Sobolev-type inequalities for a linear-plus-quadratic potential in five dimensions

(a) A particle in five dimensions has H = −∇² + V with V = r²/2 + r/2 (ħ²/2m = 1). E₀ is its lowest energy with angular momentum ℓ = 3. Bound E₀ from below by integrals over the classically allowed region.
(b) As in (a), with V = r²/2 + 2r.
(c) As in (a), with V = r²/2 + 4r.

Bounds are rounded outwards (lower ones down, upper ones up), and integrals are rounded up. Gaps and percentages come from the rounded numbers as printed.

(a) Writing ψ = r³Yf(r), with Y a spherical harmonic, makes f a radial function in 11 dimensions, with ∇²f = f″ + 10f′/r and weight r¹⁰.

On the line, a well −v binds with energy at most κ², where κ^(2p − 1) = Cₚ∫vᵖ, C₁ = 1/2, C₂ = 3/16 and C₃ = 5/36 (Keller's sharp form of Sobolev's inequality). In the variable ln r, H ≥ μ says that the well r²(μ − V) binds with κ ≤ 9/2. V increases, so for μ = V(R) it is enough that Cₚ∫r^(2p − 1)(μ − V)ᵖ dr over (0, R) is at most (9/2)^(2p − 1).

With r = Rs, μ − V = a(1 − s²) + b(1 − s), where a = R²/2 and b = R/2. Let Iₚ = ∫r^(2p − 1)(μ − V)ᵖ over (0, R).

I₁ = R²(a/4 + b/6) = R⁴/8 + R³/12. At R = 2.7, with each term rounded up, that is at most 6.644 + 1.641 = 8.285, within the allowed 9, so E₀ ≥ (1/2)·2.7² + (1/2)·2.7 = 999/200 = 4.995.

I₂ = R⁴(a²/24 + 11ab/210 + b²/60) = R⁸/96 + 11R⁷/840 + R⁶/240. At R = 3.68, with each term rounded up, that is at most 350.4 + 119.7 + 10.4 = 480.5, within the allowed 486, so E₀ ≥ (1/2)·3.68² + (1/2)·3.68 = 5382/625 = 8.6112.

I₃ = R⁶(a³/120 + 71a²b/4620 + ab²/105 + b³/504) = R¹²/960 + 71R¹¹/36960 + R¹⁰/840 + R⁹/4032. At R = 3.76, with each term rounded up, that is at most 8318 + 4080 + 673 + 38 = 13109, within the allowed 531441/40, so E₀ ≥ (1/2)·3.76² + (1/2)·3.76 = 5593/625 = 8.9488.

Upper bound. The mean energy of any trial state is at least E₀. The state f = e^(−a²r²/2) has ⟨rⁿ⁺²⟩/⟨rⁿ⟩ = (n + 11)/(2a²) and ⟨r⟩ = 256/(63√π·a), and kinetic energy 11a²/2. So ⟨H⟩ = 11a²/2 + 11/(4a²) + 128/(63√π·a), which has a minimum near a = 0.877, and a = 7/8 gives E₀ ≤ 539/128 + 176/49 + 1024/(441√π) < 9.11282.

So 8.94880 ≤ E₀ ≤ 9.11282, a gap of 1.8% of the height above the bottom of the well. Numerically (uncertified) E₀ ≈ 9.112474. On the same scale the lower bounds 4.99500, 8.61120 and 8.94880 miss it by 45%, 5.5% and 1.8%, and the upper by 0.0038%.

(b) With r = Rs, μ − V = a(1 − s²) + b(1 − s), where a = R²/2 and b = 2R.

I₁ = R²(a/4 + b/6) = R⁴/8 + R³/3. At R = 2.4, with each term rounded up, that is at most 4.148 + 4.608 = 8.756, within the allowed 9, so E₀ ≥ (1/2)·2.4² + 2·2.4 = 192/25 = 7.68.

I₂ = R⁴(a²/24 + 11ab/210 + b²/60) = R⁸/96 + 11R⁷/210 + R⁶/15. At R = 3.32, with each term rounded up, that is at most 153.8 + 232.9 + 89.3 = 476, within the allowed 486, so E₀ ≥ (1/2)·3.32² + 2·3.32 = 15189/1250 > 12.151.

I₃ = R⁶(a³/120 + 71a²b/4620 + ab²/105 + b³/504) = R¹²/960 + 71R¹¹/9240 + 2R¹⁰/105 + R⁹/63. At R = 3.4, with each term rounded up, that is at most 2486 + 5394 + 3933 + 964 = 12777, within the allowed 531441/40, so E₀ ≥ (1/2)·3.4² + 2·3.4 = 629/50 = 12.58.

Upper bound. The state f = e^(−a²r²/2) has ⟨rⁿ⁺²⟩/⟨rⁿ⟩ = (n + 11)/(2a²) and ⟨r⟩ = 256/(63√π·a), and kinetic energy 11a²/2. So ⟨H⟩ = 11a²/2 + 11/(4a²) + 512/(63√π·a), which has a minimum near a = 0.976, and a = 29/30 gives E₀ ≤ 9251/1800 + 2475/841 + 5120/(609√π) < 12.826.

So 12.580 ≤ E₀ ≤ 12.826, a gap of 1.9% of the height above the bottom of the well. Numerically (uncertified) E₀ ≈ 12.8211. On the same scale the lower bounds 7.680, 12.151 and 12.580 miss it by 40%, 5.2% and 1.9%, and the upper by 0.038%.

(c) With r = Rs, μ − V = a(1 − s²) + b(1 − s), where a = R²/2 and b = 4R.

I₁ = R²(a/4 + b/6) = R⁴/8 + 2R³/3. At R = 2, with each term rounded up, that is at most 2 + 5.334 = 7.334, within the allowed 9, so E₀ ≥ (1/2)·2² + 4·2 = 10.

I₂ = R⁴(a²/24 + 11ab/210 + b²/60) = R⁸/96 + 11R⁷/105 + 4R⁶/15. At R = 2.99, with each term rounded up, that is at most 66.6 + 223.9 + 190.6 = 481.1, within the allowed 486, so E₀ ≥ (1/2)·2.99² + 4·2.99 > 16.430.

I₃ = R⁶(a³/120 + 71a²b/4620 + ab²/105 + b³/504) = R¹²/960 + 71R¹¹/4620 + 8R¹⁰/105 + 8R⁹/63. At R = 3.07, with each term rounded up, that is at most 731 + 3509 + 5667 + 3077 = 12984, within the allowed 531441/40, so E₀ ≥ (1/2)·3.07² + 4·3.07 > 16.992.

Upper bound. The state f = e^(−a²r²/2) has ⟨rⁿ⁺²⟩/⟨rⁿ⟩ = (n + 11)/(2a²) and ⟨r⟩ = 256/(63√π·a), and kinetic energy 11a²/2. So ⟨H⟩ = 11a²/2 + 11/(4a²) + 1024/(63√π·a), which has a minimum near a = 1.09, and a = 13/12 gives E₀ ≤ 1859/288 + 396/169 + 4096/(273√π) < 17.263.

So 16.992 ≤ E₀ ≤ 17.263, a gap of 1.6% of the height above the bottom of the well. Numerically (uncertified) E₀ ≈ 17.2547. On the same scale the lower bounds 10.000, 16.430 and 16.992 miss it by 42%, 4.8% and 1.5%, and the upper by 0.048%.